Spectral gap of a quantum graph with 14 vertices and 20 wires

The wires are AB, AD, BC, BD, CM, DE, EG, EH, FK, GI, IJ, IK, JL, KL of length 1; AC, BJ, DF, FH, GN, HL of length 3. The Hamiltonian is −d²/dx², with ψ continuous and outgoing slopes that add up to zero at each vertex, so λ₁ = 0. Bound the gap λ₂. How far does it fall when a wire is cut at its midpoint?

Bounds are rounded outwards (lower ones down, upper ones up). Percentages and ratios come from the printed bounds.

Cutting CM or GN disconnects the graph, so rearrangement compares it only with an interval of the same length 32 (Nicaise): λ₂ ≥ π²/1024 ≥ 0.00963.

From above, take ψ linear on each wire, with A = −8, B = −7, C = −11, D = −4, E = 2, F = 3, G = 5, H = 4, I = 4, J = 3, K = 4, L = 4, M = −12, N = 12.

wire | ℓ | ∫ψ′² | ∫ψ | ∫ψ²
AB | 1 | 1 | −15/2 | 169/3
AC | 3 | 3 | −57/2 | 273
AD | 1 | 16 | −6 | 112/3
BC | 1 | 16 | −9 | 247/3
BD | 1 | 9 | −11/2 | 31
BJ | 3 | 100/3 | −6 | 37
CM | 1 | 1 | −23/2 | 397/3
DE | 1 | 36 | −1 | 4
DF | 3 | 49/3 | −3/2 | 13
EG | 1 | 9 | 7/2 | 13
EH | 1 | 4 | 3 | 28/3
FH | 3 | 1/3 | 21/2 | 37
FK | 1 | 1 | 7/2 | 37/3
GI | 1 | 1 | 9/2 | 61/3
GN | 3 | 49/3 | 51/2 | 229
HL | 3 | 0 | 12 | 48
IJ | 1 | 1 | 7/2 | 37/3
IK | 1 | 0 | 4 | 16
JL | 1 | 1 | 7/2 | 37/3
KL | 1 | 0 | 4 | 16
all | 32 | 496/3 | 1 | 1092

With its mean removed, λ₂ ≤ (496/3)/(1092 − 1²/32) = 15872/104829 ≤ 0.1515.

On all such functions, ∫ψ′² − 0.147∫ψ² has the diagonal (2.088, 3.039, 2.088, 3.039, 2.853, 1.324, 2.088, 1.324, 2.853, 2.088, 2.853, 2.088, 0.951, 0.1863) and the off-diagonals −1.0245 for ℓ = 1 and −0.4068 for ℓ = 3. Of its pivots 2.09, 2.54, 1.42, 0.999, 1.80, 1.06, 1.45, −0.012, 23.6, 5.62, 4.37, 2.83, 0.131, 0.019, one is negative, so these functions' gap exceeds 0.147. The rest of a general ψ vanishes at the vertices, adds its energy without a cross term, and costs at least π²/9. By Cauchy–Schwarz, 1/λ₂ ≤ 1/0.147 + 9/π², so λ₂ ≥ 0.1296. Dividing the wires into equal elements, the same two arguments give:

length | nodes | lower | upper | width/upper | time
1 | 26 | 0.1395 | 0.1416 | 1.5% | 3 ms
1/2 | 58 | 0.13985 | 0.14036 | 0.36% | 5 ms
1/4 | 122 | 0.13992 | 0.14005 | 0.093% | 10 ms
1/8 | 250 | 0.139941 | 0.139973 | 0.023% | 40 ms

On a wire of length ℓ, a solution of energy k² is fixed by its end values, which allows an exact count. The number of levels below k² is Σ⌊kℓ/π⌋ plus the number of negative Gaussian pivots of the vertex matrix with diagonal Σ cot kℓ and off-diagonals −1/sin kℓ.

Here every kℓ is below π, so only the pivots count.

k | pivots, A to N | count
0.37409 | 5.58, 6.78, 3.77, 2.64, 4.81, 2.77, 3.86, −0.184, 16.4, 12.0, 11.0, 7.32, 0.329, 7.1×10⁻⁵ | 1
0.3741 | 5.58, 6.78, 3.77, 2.64, 4.81, 2.77, 3.86, −0.184, 16.3, 12.0, 11.0, 7.32, 0.329, −9.0×10⁻⁵ | 2

The count alone gives 0.1399433 ≤ λ₂ ≤ 0.1399509, and its lower bound is 15 times the first one.

A cut only removes a constraint, so it cannot raise λ₂. The same count is repeated for each wire that lies on a loop.

cut | trial ψ at its vertices | new λ₂ ≥ | new λ₂ ≤ | change of midpoint
BJ | −7, 3 | 0.090820 | 0.090821 | −35%
DF | −4, 3 | 0.10853 | 0.10854 | −22%
DE | −4, 2 | 0.073220 | 0.073221 | −48%
AD | −8, −4 | 0.11272 | 0.11273 | −19%
BC | −7, −11 | 0.089909 | 0.089910 | −36%
AC | −8, −11 | 0.13392 | 0.13393 | −4.3%
BD | −7, −4 | 0.11998 | 0.11999 | −14%
EG | 2, 5 | 0.090700 | 0.090701 | −35%
EH | 2, 4 | 0.11228 | 0.11229 | −20%
AB | −8, −7 | 0.13950 | 0.13951 | −0.32%
FH | 3, 4 | 0.13962 | 0.13963 | −0.23%
FK | 3, 4 | 0.13009 | 0.13010 | −7.0%
GI | 5, 4 | 0.11264 | 0.11265 | −20%
IJ | 4, 3 | 0.13080 | 0.13081 | −6.5%
JL | 3, 4 | 0.13335 | 0.13336 | −4.7%
HL | 4, 4 | 0.13979 | 0.13980 | −0.11%
IK | 4, 4 | 0.13951 | 0.13952 | −0.31%
KL | 4, 4 | 0.13993 | 0.13994 | −0.009%

Among these, the largest fall is 48%, for DE.